Order of two Bloch levels at k = (0, 0, 1) in a body-centred tetragonal lattice with space group I4₁

A particle in the infinite continuum has H = −∇² + V, with

V = −0.6 C₁ + 0.3 C₂
C₁ = sin x sin y
C₂ = cos(2x + y) sin z − cos(x − 2y) cos z

The coordinates are the phases bᵢ·r of the conventional cell's reciprocal basis, so ∇² = ∂x² + ∂y² + 0.25∂z², with energies in units of ħ²b₁²/2m. Reciprocal vectors G = (h, j, l) have integer entries with h + j + l even, and |G|² = h² + j² + 0.25l².

At Bloch vector k = (0, 0, 1), sector A is odd under (x, y, z) → (−y, x + π, z + π/2). Sector B is even under (−y, x + π, z + π/2). Bound their lowest levels, E_A and E_B, and Δ = E_B − E_A.

Bounds are rounded outwards (lower ones down, upper ones up). Percentages, and bounds on Δ for this V, come from the printed numbers.

Term by term V ≥ −(0.6×1 + 0.3×2) = −1.2, and subdividing the cell proves V ≥ v = −0.843.

Sector A has symmetrized waves of kinetic energy 1, 2, 2, …, of which 13 are needed.

function | kinetic energy t | mean square
f₁ = sin x + sin y | 1 | 1
f₂ = sin x cos 2z − sin y cos 2z | 2 | 1/2
f₃ = sin(x + y) sin z + sin(x − y) cos z | 2.25 | 1/2
f₄ = sin 2x sin z + sin 2y cos z | 4.25 | 1/2
f₅ = sin 2x cos z − sin 2y sin z | 4.25 | 1/2
f₆ = sin(2x + y) + sin(x − 2y) | 5 | 1
f₇ = sin(2x − y) − sin(x + 2y) | 5 | 1
f₈ = sin(2x − y) sin 2z + sin(x + 2y) sin 2z | 6 | 1/2
f₉ = sin(2x + 2y) sin z − sin(2x − 2y) cos z | 8.25 | 1/2
f₁₀ = sin 3x sin 2z − sin 3y sin 2z | 10 | 1/2
f₁₁ = sin(3x + y) sin z + sin(x − 3y) cos z | 10.25 | 1/2
f₁₂ = sin(3x + 2y) − sin(2x − 3y) | 13 | 1
f₁₃ = sin(3x + 2y) cos 2z + sin(2x − 3y) cos 2z | 14 | 1/2

C₁f₁ = (1/2) f₁ − (1/4) f₆ + (1/4) f₇
C₂f₁ = −(1/2) f₃ − (1/2) f₄ + (1/2) f₉ + (1/2) f₁₁
Vf₁ = −0.3 f₁ − 0.15 f₃ − 0.15 f₄ + 0.15 f₆ − 0.15 f₇ + 0.15 f₉ + 0.15 f₁₁
C₁f₃ = (1/4) f₄ − (1/4) f₅ − (1/4) f₉
C₂f₃ = −(1/4) f₁ + (1/4) f₂ − (1/4) f₈ + (1/4) f₁₀ + (1/4) f₁₂ − (1/4) f₁₃
Vf₃ = −0.075 f₁ + 0.075 f₂ − 0.15 f₄ + 0.15 f₅ − 0.075 f₈ + 0.15 f₉ + 0.075 f₁₀ + 0.075 f₁₂ − 0.075 f₁₃

So f₁ has energy θ = 1 − 0.3 = 0.7, and squared couplings (after normalization) w₃ = 0.15²/2 = 0.01125, w₄ = 0.15²/2 = 0.01125, w₆ = 0.15² = 0.0225, w₇ = 0.15² = 0.0225, w₉ = 0.15²/2 = 0.01125 and w₁₁ = 0.15²/2 = 0.01125. Orthogonal to f₁ and f₃, H ≥ t + v ≥ 2 − 0.843 = 1.157. So E = 0.6715 is a lower bound if the Schur complement of H − E on f₁ and f₃ is nonnegative. Each other function lowers that by at most the product of its couplings over t + v − E, which leaves [[a, b], [b, c]], with
a = 0.0285 − 0.01125/2.7355 − 0.045/3.4855 − 0.01125/6.7355 − 0.01125/8.7355 ≥ 0.00851
c = 0.78925 − 0.0028125/0.4855 − 0.0225/2.7355 − 0.0028125/4.4855 − 0.01125/6.7355 − 0.0028125/8.4855 − 0.005625/11.4855 − 0.0028125/12.4855 ≥ 0.77188
|b| = |−0.075 − 0.01125/2.7355 − 0.01125/6.7355| ≤ 0.08079
As a > 0 and ac ≥ b², E_A ≥ 0.6715. From above, f₁ + u f₃ has energy (0.7 − 0.15 u + 1.125 u²)/(1 + 0.5 u²), and u = 0.096 gives E_A ≤ 0.6928.

Sector B starts at t = 1, 2, 2, …, of which 13 are needed.

function | t | mean square
g₁ = sin x − sin y | 1 | 1
g₂ = sin x cos 2z + sin y cos 2z | 2 | 1/2
g₃ = sin(x + y) sin z − sin(x − y) cos z | 2.25 | 1/2
g₄ = sin 2x sin z − sin 2y cos z | 4.25 | 1/2
g₅ = sin 2x cos z + sin 2y sin z | 4.25 | 1/2
g₆ = sin(2x + y) − sin(x − 2y) | 5 | 1
g₇ = sin(2x − y) + sin(x + 2y) | 5 | 1
g₈ = sin(2x − y) sin 2z − sin(x + 2y) sin 2z | 6 | 1/2
g₉ = sin(2x + 2y) sin z + sin(2x − 2y) cos z | 8.25 | 1/2
g₁₀ = sin 3x sin 2z + sin 3y sin 2z | 10 | 1/2
g₁₁ = sin(3x + y) sin z − sin(x − 3y) cos z | 10.25 | 1/2
g₁₂ = sin(3x + 2y) + sin(2x − 3y) | 13 | 1
g₁₃ = sin(3x + 2y) cos 2z − sin(2x − 3y) cos 2z | 14 | 1/2

C₁g₁ = −(1/2) g₁ − (1/4) g₆ + (1/4) g₇
C₂g₁ = −(1/2) g₃ + (1/2) g₄ − (1/2) g₉ + (1/2) g₁₁
Vg₁ = 0.3 g₁ − 0.15 g₃ + 0.15 g₄ + 0.15 g₆ − 0.15 g₇ − 0.15 g₉ + 0.15 g₁₁
C₁g₃ = (1/4) g₄ + (1/4) g₅ − (1/4) g₉
C₂g₃ = −(1/4) g₁ + (1/4) g₂ − (1/4) g₈ − (1/4) g₁₀ + (1/4) g₁₂ − (1/4) g₁₃
Vg₃ = −0.075 g₁ + 0.075 g₂ − 0.15 g₄ − 0.15 g₅ − 0.075 g₈ + 0.15 g₉ − 0.075 g₁₀ + 0.075 g₁₂ − 0.075 g₁₃

Here θ = 1 + 0.3 = 1.3, and w₃ = 0.15²/2 = 0.01125, w₄ = 0.15²/2 = 0.01125, w₆ = 0.15² = 0.0225, w₇ = 0.15² = 0.0225, w₉ = 0.15²/2 = 0.01125 and w₁₁ = 0.15²/2 = 0.01125. Keeping g₁ and g₃, with E = 1.151 below 2 − 0.843:
a = 0.149 − 0.01125/2.256 − 0.045/3.006 − 0.01125/6.256 − 0.01125/8.256 ≥ 0.1258
c = 0.5495 − 0.0028125/0.006 − 0.0225/2.256 − 0.0028125/4.006 − 0.01125/6.256 − 0.0028125/8.006 − 0.005625/11.006 − 0.0028125/12.006 ≥ 0.0671
|b| = |−0.075 + 0.01125/2.256 + 0.01125/6.256| ≤ 0.0683
As a > 0 and ac ≥ b², E_B ≥ 1.151. From above, g₁ + u g₃ has energy (1.3 − 0.15 u + 1.125 u²)/(1 + 0.5 u²), and u = 0.16 gives E_B ≤ 1.289.

So far 0.4582 ≤ Δ ≤ 0.6175, which already puts A lower. Now let P project on a sector's n functions of least kinetic energy, listed above or not. Ritz's upper bound ignores the rest. Schur's lower bound keeps the couplings to them, but lowers V to −0.843 among them. Aronszajn's lowers W = V + 0.843 ≥ 0 to WP(PWP)⁻¹PW, and also bounds the second level, which Temple's inequality needs.

sector | n | Ritz (upper) | Schur | Aronszajn | Temple | (upper − best lower)/splitting | time
A | 1 | 0.700 | 0.664 | 0.666 | 0.503 | 5.7% | 3 ms
A | 3 | 0.700 | 0.664 | 0.666 | 0.572 | 5.7% | 3 ms
A | 9 | 0.689 | 0.672 | 0.673 | 0.641 | 2.7% | 4 ms
A | 23 | 0.6764 | 0.6748 | 0.6748 | 0.6675 | 0.27% | 6 ms
A | 56 | 0.6749920 | 0.6749840 | 0.6749841 | 0.6749038 | 0.0013% | 11 ms
B | 1 | 1.30 | 1.15 | 1.15 | no bound | 25% | 4 ms
B | 3 | 1.300 | 1.214 | 1.221 | 0.385 | 13% | 4 ms
B | 9 | 1.286 | 1.267 | 1.267 | 1.118 | 3.2% | 4 ms
B | 23 | 1.2727 | 1.2713 | 1.2714 | 1.2461 | 0.22% | 6 ms
B | 56 | 1.2715156 | 1.2715077 | 1.2715077 | 1.2712000 | 0.0013% | 10 ms

Hence 0.5965157 ≤ Δ ≤ 0.5965315, and A is lower. Among all the levels at this k (uncertified), E_A is band 3 and E_B is band 6.

First-order perturbation theory gives Δ = 0.6. Second order gives 0.7 − 0.01125/1.25 − 0.01125/3.25 − 0.045/4 − 0.01125/7.25 − 0.01125/9.25 ≈ 0.67352 for A, which is provably too low, by about 0.25% of |Δ|. For B it gives 1.3 − 0.01125/1.25 − 0.01125/3.25 − 0.045/4 − 0.01125/7.25 − 0.01125/9.25 ≈ 1.27352, which is provably too high, by about 0.34% of |Δ|.

With λV in place of V, second order predicts Δ ≈ 0.6 λ.

λ | predicted | certified Δ
−1 | −0.600 | [−0.597, −0.596]
0.25 | 0.150 | [0.149, 0.150]
0.5 | 0.300 | [0.299, 0.300]
1 | 0.600 | [0.596, 0.597]
2 | 1.20 | [0.981, 0.982]
4 | 2.40 | [0.964, 0.965]